H₄³⁺ as a triangle with a tail: a two-sided bound from Temple's inequality, with the next level bounded by Sturmians

An electron moves around these fixed nuclei, with positions (x, y, z) in bohr:
  1: charge 1 at (0.124, 0, 0)
  2: charge 1 at (−0.482, 0.35, 0)
  3: charge 1 at (−0.482, −0.35, 0)
  4: charge 1 at (0.84, 0, 0)
E is the ground-state energy. In atomic units, without the constant repulsion between the nuclei, H = −∇²/2 + V, where V is the sum over the nuclei of −(charge)/(distance from the nucleus). Write Δ for ∇².
A variational calculation with many Gaussians gives E ≈ −3.9386 (computed). It guides the search, but the proof does not rely on it. The task is to bound E from both sides, without a basis set. Proved bounds are rounded outwards at each step, and the window comes from the printed bounds.

Let E₁ be the next level among states that are even in y and z, as the lowest one is. On these states (H − E)(H − E₁) ≥ 0, as no level lies between. For a trial state with mean ⟨H⟩ < E₁ and variance σ² = ⟨H²⟩ − ⟨H⟩², that gives
  ⟨H⟩ − σ²/(E₁ − ⟨H⟩) ≤ E ≤ ⟨H⟩ (Temple's inequality).
E₁ may be replaced by a proved lower bound that is still above ⟨H⟩, but not by a variational estimate, which is too high. So first bound E₁ from below.

Let T = (k² − ∇²)/2. By the Birman–Schwinger principle, H has as many levels below −k²/2 as −kT⁻¹V has eigenvalues above k. For one nucleus of charge Z, that operator's eigenvalues are Z/n, and its eigenfunctions are the Sturmians of shell n, which are hydrogen-like orbitals that all have the exponent k. Keep the shells n ≤ N on each nucleus, and raise its other eigenvalues to Z/(N + 1). In the inner product ⟨f|T|g⟩, that gives
  −kT⁻¹V ≤ C + F,
where the number C is the sum of Z/(N + 1) over the nuclei, and F is the sum of Z(1/n − 1/(N + 1)) times the projection on each shell that is kept. F has finite rank, so its eigenvalues are those of a small matrix of the Sturmians' overlaps. These are polynomials times exponentials, such as (1 + kR) exp(−kR) for two 1s Sturmians a distance R apart. If C plus F's second largest eigenvalue on these states is at most k, then E₁ ≥ −k²/2. Each step tries one more shell on each group of nuclei, up to N = 3, and keeps the best if it gains enough. Here are the smallest such k, rounded up, as shells are added, where N is listed for the groups of nuclei {1}, {2, 3} and {4}:
  N | size of the matrix | C | k | F's two largest eigenvalues | −k²/2, rounded down
  1, 1, 1 | 3 | 2.000 | 2.49 | 1.068, 0.481 | −3.11
  2, 1, 1 | 5 | 1.833 | 2.45 | 1.230, 0.615 | −3.01
  1, 2, 1 | 6 | 1.667 | 2.29 | 1.427, 0.616 | −2.63 (kept)
  1, 1, 2 | 5 | 1.833 | 2.43 | 1.196, 0.595 | −2.96
  2, 2, 1 | 8 | 1.500 | 2.26 | 1.593, 0.755 | −2.56
  1, 3, 1 | 12 | 1.500 | 2.26 | 1.597, 0.755 | −2.56
  1, 2, 2 | 8 | 1.500 | 2.21 | 1.570, 0.705 | −2.45 (kept)
  2, 2, 2 | 10 | 1.333 | 2.18 | 1.740, 0.844 | −2.38
  1, 3, 2 | 14 | 1.333 | 2.17 | 1.746, 0.836 | −2.36 (kept)
  1, 2, 3 | 12 | 1.417 | 2.19 | 1.653, 0.770 | −2.40
One more step, not shown, raises the bound by less than 5% of its distance from the computed E, so it is not kept. At k = 2.17, the condition was verified in interval arithmetic, which proves E₁ ≥ −2.36.

Terms that are alike share a coefficient, and are written as sums:
  Σ is over all the nuclei
  Σ_B is over nuclei 2 and 3
  Σ_C is over nucleus 4
  Σ_K is over the pairs (1, 2) and (1, 3), 0.70 apart
  Σ_L is over the pair (1, 4), 0.72 apart
  Σ_M is over the pair (2, 3), 0.70 apart
Inside a sum, a is the electron's distance from the first nucleus and b from the second. So |∇a| = 1 and Δa = 2/a, and c = ∇a·∇b is the cosine of the angle between the directions to the two nuclei. Also r² = x² + y² + z².

Now take ψ = P, with P a combination of Slater-like functions, so that Hψ = VP − ΔP/2. The variance is the mean square of Hψ/ψ − ⟨H⟩, the deviation of the local energy. The tables of regions show where that is large, but do not steer the search. Each round scans a fixed list of functions, with exponents and constants sized from the variational calculation, skipping any that are nearly combinations of those in use. Of the candidates that do not raise ⟨H⟩ too far, it keeps the one that gives the least σ². The others shown are sampled afterwards, favouring a low σ² or ⟨H⟩ but leaving out near-ties with the one kept. These rounds are only computed, and the last state is then treated rigorously.

Using the computed E, draw an exponent at random near 0.9√(−2E), and round it. Start with equal orbitals on all the nuclei, P = Σ(exp(−2.5a)).
Then ⟨H⟩ ≈ −3.82 and σ² ≈ 2.8. Temple's correction is about 2.8/1.5 ≈ 1.9.

Round 1. The variance comes from these regions:
  region | probability | share of σ² | mean deviation there
  within 0.2 of nucleus 1 | 2% | 11% | 1.7
  within 0.2 of nucleus 2 or 3 | 4% | 39% | 3
  within 0.2 of nucleus 4 | 1% | 31% | 6
  in between | 84% | 19% | −0.3
  over 1 from every nucleus | 9% | under 0.5% | −0.10
Some of the candidates have these Laplacians:
  f = exp(−4√(0.5 + r²)), Δf = (16r²/(0.5 + r²) + 4r²/((0.5 + r²)√(0.5 + r²)) − 12/√(0.5 + r²)) exp(−4√(0.5 + r²)).
  f = Σ_K((a² − b²) exp(−4a)), Δf = Σ_K((−24a + 8b²/a + 16a² − 16b² + 16bc) exp(−4a)).
  f = exp(−2.5√(1 + r²)), Δf = (6.25r²/(1 + r²) + 2.5r²/((1 + r²)√(1 + r²)) − 7.5/√(1 + r²)) exp(−2.5√(1 + r²)).
  f = Σ_B(exp(−4a)), Δf = Σ_B((16 − 8/a) exp(−4a)).
  f = Σ_K(exp(−1.25a − 1.25b)), Δf = Σ_K((−2.5/a − 2.5/b + 3.125(1 + c)) exp(−1.25a − 1.25b)).
  f = Σ_M((a + b)² exp(−1.25a − 1.25b)), Δf = Σ_M((4(a + b)/a − 2.5(a + b)²/a + 4(a + b)/b − 2.5(a + b)²/b + 4(1 + c) − 10(1 + c)(a + b) + 3.125(1 + c)(a + b)²) exp(−1.25a − 1.25b)).
With the coefficients that minimize σ² for each of the 90 candidates, the results include:
  function | its coefficient | ⟨H⟩ | σ²
  exp(−4√(0.5 + r²)) | 24 | −3.889 | 0.518
  Σ_K((a² − b²) exp(−4a)) | 0.18 | −3.813 | 2.65
  exp(−2.5√(1 + r²)) | 15 | −3.884 | 0.298
  Σ_B(exp(−4a)) | −0.36 | −3.826 | 1.88
  Σ_K(exp(−1.25a − 1.25b)) | 6.0 | −3.907 | 0.389
  Σ_M((a + b)² exp(−1.25a − 1.25b)) | 0.84 | −3.610 | 1.28
Keep exp(−2.5√(1 + r²)). Rounded, P = Σ(exp(−2.5a)) + 15 exp(−2.5√(1 + r²)).
Then ⟨H⟩ ≈ −3.88 and σ² ≈ 0.30. Temple's correction is about 0.30/1.5 ≈ 0.20.

Round 2. The variance comes from these regions:
  region | probability | share of σ² | mean deviation there
  within 0.2 of nucleus 1 | 2% | 14% | −1.4
  within 0.2 of nucleus 2 or 3 | 2% | 6% | −0.3
  within 0.2 of nucleus 4 | 1% | 15% | 1.4
  in between | 82% | 56% | −0.05
  over 1 from every nucleus | 13% | 9% | 0.46
Some of the candidates have these Laplacians:
  f = x exp(−4√(1 + r²)), Δf = (16r²x/(1 + r²) + 4r²x/((1 + r²)√(1 + r²)) − 20x/√(1 + r²)) exp(−4√(1 + r²)).
  f = Σ_K(b² exp(−2.5a)), Δf = Σ_K((6 − 5b²/a + 6.25b² − 10bc) exp(−2.5a)).
  f = Σ_B(a³ exp(−2.5a)), Δf = Σ_B((12a − 20a² + 6.25a³) exp(−2.5a)).
  f = Σ_K(exp(−2.5a − 1.25b)), Δf = Σ_K((−5/a − 2.5/b + 1.5625(5 + 4c)) exp(−2.5a − 1.25b)).
With the coefficients that minimize σ² for each of the 89 candidates, the results include:
  function | its coefficient | ⟨H⟩ | σ²
  x exp(−4√(1 + r²)) | −12 | −3.888 | 0.293
  Σ_K(b² exp(−2.5a)) | no gain (meaning under about 1%)
  Σ_B(a³ exp(−2.5a)) | −0.23 | −3.900 | 0.275
  Σ_K(exp(−2.5a − 1.25b)) | 0.84 | −3.905 | 0.176
  Σ_K(exp(−1.25a − 1.25b)) | 2.6 | −3.925 | 0.0896
Keep Σ_K(exp(−1.25a − 1.25b)). Rounded, P = Σ(exp(−2.5a)) + 14 exp(−2.5√(1 + r²)) + 3 Σ_K(exp(−1.25a − 1.25b)).
Then ⟨H⟩ ≈ −3.925 and σ² ≈ 0.092. Temple's correction is about 0.092/1.6 ≈ 0.058.

Round 3. The variance comes from these regions:
  region | probability | share of σ² | mean deviation there
  within 0.2 of nucleus 1 | 3% | 9% | 0.2
  within 0.2 of nucleus 2 or 3 | 3% | 4% | −0.27
  within 0.2 of nucleus 4 | under 0.5% | 4% | −0.4
  in between | 83% | 70% | −0.04
  over 1 from every nucleus | 11% | 13% | 0.32
Some of the candidates have these Laplacians:
  f = Σ_K(ab exp(−1.25a − 1.25b)), Δf = Σ_K((2a/b + 2b/a − 2.5a(2 + c) − 2.5b(2 + c) + 2c + 3.125ab(1 + c)) exp(−1.25a − 1.25b)).
  f = x² exp(−2.5√(0.5 + r²))/(0.5 + r²), Δf = (2/(0.5 + r²) − 17.5x²/((0.5 + r²)√(0.5 + r²)) − 14x²/(0.5 + r²)² + 6.25r²x²/(0.5 + r²)² + 12.5r²x²/((0.5 + r²)²√(0.5 + r²)) + 8r²x²/(0.5 + r²)³) exp(−2.5√(0.5 + r²)).
  f = r² exp(−2.5√(0.5 + r²)), Δf = (6 + 6.25r⁴/(0.5 + r²) + 2.5r⁴/((0.5 + r²)√(0.5 + r²)) − 17.5r²/√(0.5 + r²)) exp(−2.5√(0.5 + r²)).
  f = Σ_C(exp(−2.5a)/(0.5 + a)), Δf = Σ_C((−5/(a(0.5 + a)) + 6.25/(0.5 + a) − 2/(a(0.5 + a)²) + 5/(0.5 + a)² + 2/(0.5 + a)³) exp(−2.5a)).
  f = Σ_M(ab exp(−2a − 2b)), Δf = Σ_M((2a/b + 2b/a − 8a − 8b + 2c + 8ab − 4ac − 4bc + 8abc) exp(−2a − 2b)).
  f = Σ_L(ab exp(−3a − 3b)), Δf = Σ_L((2a/b + 2b/a − 6a(2 + c) − 6b(2 + c) + 2c + 18ab(1 + c)) exp(−3a − 3b)).
  f = Σ_L((b − a) exp(−2.5b)), Δf = Σ_L((−2/a + 2/b − 10 + 5a/b − 6.25a + 6.25b + 5c) exp(−2.5b)).
With the coefficients that minimize σ² for each of the 88 candidates, the results include:
  function | its coefficient | ⟨H⟩ | σ²
  Σ_K(ab exp(−1.25a − 1.25b)) | −0.79 | −3.932 | 0.0700
  x² exp(−2.5√(0.5 + r²))/(0.5 + r²) | 5.7 | −3.929 | 0.0511
  r² exp(−2.5√(0.5 + r²)) | −1.7 | −3.933 | 0.0676
  Σ_C(exp(−2.5a)/(0.5 + a)) | −0.042 | −3.925 | 0.0877
  Σ_M(ab exp(−2a − 2b)) | no gain
  Σ_L(ab exp(−3a − 3b)) | 8.2 | −3.931 | 0.0651
  Σ_L((b − a) exp(−2.5b)) | 0.23 | −3.926 | 0.0807
Keep x² exp(−2.5√(0.5 + r²))/(0.5 + r²). Rounded, P = Σ(exp(−2.5a)) + 13 exp(−2.5√(1 + r²)) + 3 Σ_K(exp(−1.25a − 1.25b)) + 6x² exp(−2.5√(0.5 + r²))/(0.5 + r²).
Then ⟨H⟩ ≈ −3.928 and σ² ≈ 0.052. Temple's correction is about 0.052/1.6 ≈ 0.033.

Round 4. The variance comes from these regions:
  region | probability | share of σ² | mean deviation there
  within 0.2 of nucleus 1 | 2% | 12% | within ±0.05
  within 0.2 of nucleus 2 or 3 | 3% | 4% | −0.20
  within 0.2 of nucleus 4 | 1% | 4% | −0.4
  in between | 83% | 61% | −0.03
  over 1 from every nucleus | 11% | 19% | 0.29
Some of the candidates have these Laplacians:
  f = Σ_K(exp(−2.5b)/(2 + a)), Δf = Σ_K((−5/(b(2 + a)) + 6.25/(2 + a) − 2/(a(2 + a)²) + 5c/(2 + a)² + 2/(2 + a)³) exp(−2.5b)).
  f = Σ_M(exp(−1.25a − 1.25b)/(a + b)), Δf = Σ_M((−2.5/(a(a + b)) − 2.5/(b(a + b)) + 3.125(1 + c)/(a + b) − 2/(a(a + b)²) − 2/(b(a + b)²) + 5(1 + c)/(a + b)² + 4(1 + c)/(a + b)³) exp(−1.25a − 1.25b)).
  f = Σ_K((a − b)² exp(−1.25a − 1.25b)), Δf = Σ_K((4(a − b)/a − 2.5(a − b)²/a − 4(a − b)/b − 2.5(a − b)²/b + 4(1 − c) + 3.125(1 + c)(a − b)²) exp(−1.25a − 1.25b)).
  f = y² exp(−4√(0.5 + r²)), Δf = (2 + 16r²y²/(0.5 + r²) + 4r²y²/((0.5 + r²)√(0.5 + r²)) − 28y²/√(0.5 + r²)) exp(−4√(0.5 + r²)).
With the coefficients that minimize σ² for each of the 87 candidates, the results include:
  function | its coefficient | ⟨H⟩ | σ²
  Σ_K(exp(−2.5b)/(2 + a)) | 0.30 | −3.9287 | 0.0498
  Σ_K(ab exp(−1.25a − 1.25b)) | −0.98 | −3.9362 | 0.0269
  r² exp(−2.5√(0.5 + r²)) | −2.2 | −3.9366 | 0.0214
  Σ_M(exp(−1.25a − 1.25b)/(a + b)) | 0.21 | −3.9290 | 0.0471
  Σ_K((a − b)² exp(−1.25a − 1.25b)) | −0.21 | −3.9293 | 0.0487
  y² exp(−4√(0.5 + r²)) | −5.7 | −3.9292 | 0.0490
Keep r² exp(−2.5√(0.5 + r²)). Rounded, P = Σ(exp(−2.5a)) + 15 exp(−2.5√(1 + r²)) + 2.7 Σ_K(exp(−1.25a − 1.25b)) + 6x² exp(−2.5√(0.5 + r²))/(0.5 + r²) − 2r² exp(−2.5√(0.5 + r²)).
Then ⟨H⟩ ≈ −3.936 and σ² ≈ 0.022. Temple's correction is about 0.022/1.6 ≈ 0.014.

Round 5. The variance comes from these regions:
  region | probability | share of σ² | mean deviation there
  within 0.2 of nucleus 1 | 3% | 12% | −0.04
  within 0.2 of nucleus 2 or 3 | 3% | 8% | −0.17
  within 0.2 of nucleus 4 | 1% | 10% | −0.2
  in between | 85% | 61% | 0.01
  over 1 from every nucleus | 8% | 9% | −0.04
Some of the candidates have these Laplacians:
  f = Σ_B(exp(−6a)), Δf = Σ_B((36 − 12/a) exp(−6a)).
  f = Σ_M(exp(−3a − 3b)), Δf = Σ_M((−6/a − 6/b + 18 + 18c) exp(−3a − 3b)).
  f = x² exp(−4√(1 + r²)), Δf = (2 + 16r²x²/(1 + r²) + 4r²x²/((1 + r²)√(1 + r²)) − 28x²/√(1 + r²)) exp(−4√(1 + r²)).
  f = Σ_L(b exp(−2.5a)), Δf = Σ_L((2/b − 5b/a + 6.25b − 5c) exp(−2.5a)).
  f = Σ_L(exp(−1.25a − 1.25b)/(a + b)), Δf = Σ_L((−2.5/(a(a + b)) − 2.5/(b(a + b)) + 3.125(1 + c)/(a + b) − 2/(a(a + b)²) − 2/(b(a + b)²) + 5(1 + c)/(a + b)² + 4(1 + c)/(a + b)³) exp(−1.25a − 1.25b)).
With the coefficients that minimize σ² for each of the 86 candidates, the results include:
  function | its coefficient | ⟨H⟩ | σ²
  Σ_B(exp(−6a)) | 0.028 | −3.9366 | 0.0209
  Σ_M(exp(−3a − 3b)) | 0.72 | −3.9368 | 0.0179
  x² exp(−4√(1 + r²)) | −51 | −3.9376 | 0.0159
  Σ_L(b exp(−2.5a)) | −0.45 | −3.9368 | 0.0163
  Σ_L(exp(−1.25a − 1.25b)/(a + b)) | 0.15 | −3.9370 | 0.0193
Keep x² exp(−4√(1 + r²)). Rounded, P = Σ(exp(−2.5a)) + 15 exp(−2.5√(1 + r²)) + 2.7 Σ_K(exp(−1.25a − 1.25b)) + 10x² exp(−2.5√(0.5 + r²))/(0.5 + r²) − 2r² exp(−2.5√(0.5 + r²)) − 50x² exp(−4√(1 + r²)).
Then ⟨H⟩ ≈ −3.938 and σ² ≈ 0.016. Temple's correction is about 0.016/1.6 ≈ 0.010.

Round 6. The variance comes from these regions:
  region | probability | share of σ² | mean deviation there
  within 0.2 of nucleus 1 | 3% | 14% | −0.06
  within 0.2 of nucleus 2 or 3 | 3% | 6% | −0.11
  within 0.2 of nucleus 4 | 1% | 14% | −0.2
  in between | 85% | 56% | 0.01
  over 1 from every nucleus | 8% | 10% | −0.05
Some of the candidates have these Laplacians:
  f = Σ_L((a² − b²) exp(−6a)), Δf = Σ_L((−36a + 12b²/a + 36a² − 36b² + 24bc) exp(−6a)).
  f = r² exp(−2.5√(1 + r²)), Δf = (6 + 6.25r⁴/(1 + r²) + 2.5r⁴/((1 + r²)√(1 + r²)) − 17.5r²/√(1 + r²)) exp(−2.5√(1 + r²)).
  f = Σ_B(a² exp(−2.5a)), Δf = Σ_B((6 − 15a + 6.25a²) exp(−2.5a)).
  f = Σ_C(a exp(−4a)), Δf = Σ_C((2/a − 16 + 16a) exp(−4a)).
With the coefficients that minimize σ² for each of the 85 candidates, the results include:
  function | its coefficient | ⟨H⟩ | σ²
  Σ_L((a² − b²) exp(−6a)) | 0.18 | −3.9375 | 0.0133
  r² exp(−2.5√(1 + r²)) | 7.7 | −3.9382 | 0.0118
  Σ_B(a² exp(−2.5a)) | no gain
  Σ_C(a exp(−4a)) | 0.23 | −3.9376 | 0.0150
  Σ_B(a³ exp(−2.5a)) | 0.18 | −3.9377 | 0.0141
Keep r² exp(−2.5√(1 + r²)). Rounded, P = Σ(exp(−2.5a)) + 16 exp(−2.5√(1 + r²)) + 2.4 Σ_K(exp(−1.25a − 1.25b)) + 9x² exp(−2.5√(0.5 + r²))/(0.5 + r²) − 7.6r² exp(−2.5√(0.5 + r²)) − 40x² exp(−4√(1 + r²)) + 7.7r² exp(−2.5√(1 + r²)).
Then ⟨H⟩ ≈ −3.9381 and σ² ≈ 0.012. Temple's correction is about 0.012/1.6 ≈ 0.0075.

Round 7. The variance comes from these regions:
  region | probability | share of σ² | mean deviation there
  within 0.2 of nucleus 1 | 3% | 8% | −0.04
  within 0.2 of nucleus 2 or 3 | 3% | 10% | −0.12
  within 0.2 of nucleus 4 | 1% | 23% | −0.1
  in between | 85% | 56% | 0.01
  over 1 from every nucleus | 8% | 3% | −0.01
Some of the candidates have these Laplacians:
  f = Σ_L(a exp(−2.5b)), Δf = Σ_L((2/a − 5a/b + 6.25a − 5c) exp(−2.5b)).
  f = Σ_C(a² exp(−6a)), Δf = Σ_C((6 − 36a + 36a²) exp(−6a)).
  f = x² exp(−4√(0.5 + r²)), Δf = (2 + 16r²x²/(0.5 + r²) + 4r²x²/((0.5 + r²)√(0.5 + r²)) − 28x²/√(0.5 + r²)) exp(−4√(0.5 + r²)).
  f = Σ_L((b² − a²) exp(−4b)), Δf = Σ_L((8a²/b − 24b − 16a² + 16ac + 16b²) exp(−4b)).
  f = Σ_K((a + b) exp(−1.25a − 1.25b)), Δf = Σ_K((2/a − 2.5(a + b)/a + 2/b − 2.5(a + b)/b − 5(1 + c) + 3.125(1 + c)(a + b)) exp(−1.25a − 1.25b)).
With the coefficients that minimize σ² for each of the 83 candidates, the results include:
  function | its coefficient | ⟨H⟩ | σ²
  Σ_L(a exp(−2.5b)) | −0.19 | −3.9382 | 0.00902
  Σ_M(exp(−2.5b)/(0.5 + a) + exp(−2.5a)/(0.5 + b)) | 0.071 | −3.9381 | 0.0108
  Σ_C(a² exp(−6a)) | 0.59 | −3.9382 | 0.0117
  x² exp(−4√(0.5 + r²)) | 41 | −3.9383 | 0.0110
  Σ_L((b² − a²) exp(−4b)) | 0.20 | −3.9383 | 0.00800
  Σ_K((a + b) exp(−1.25a − 1.25b)) | no gain
Keep Σ_L((b² − a²) exp(−4b)). Rounded, P = Σ(exp(−2.5a)) + 15.4 exp(−2.5√(1 + r²)) + 2 Σ_K(exp(−1.25a − 1.25b)) + 7.5x² exp(−2.5√(0.5 + r²))/(0.5 + r²) − 8r² exp(−2.5√(0.5 + r²)) − 34x² exp(−4√(1 + r²)) + 8.4r² exp(−2.5√(1 + r²)) + 0.2 Σ_L((b² − a²) exp(−4b)).
Then ⟨H⟩ ≈ −3.9382 and σ² ≈ 0.0081. Temple's correction is about 0.0081/1.6 ≈ 0.0051.
One more round still finds a gain, but only seven rounds were planned, so stop here.

For the last state kept, integration with interval arithmetic on boxes, with separate bounds at the nuclei and far away, gives −3.93867 ≤ ⟨H⟩ ≤ −3.93779 and σ² ≤ 0.00819. Temple's correction is at most 0.00819/1.57 ≤ 0.00522, which proves −3.94389 ≤ E ≤ −3.93779, a window of 0.0061.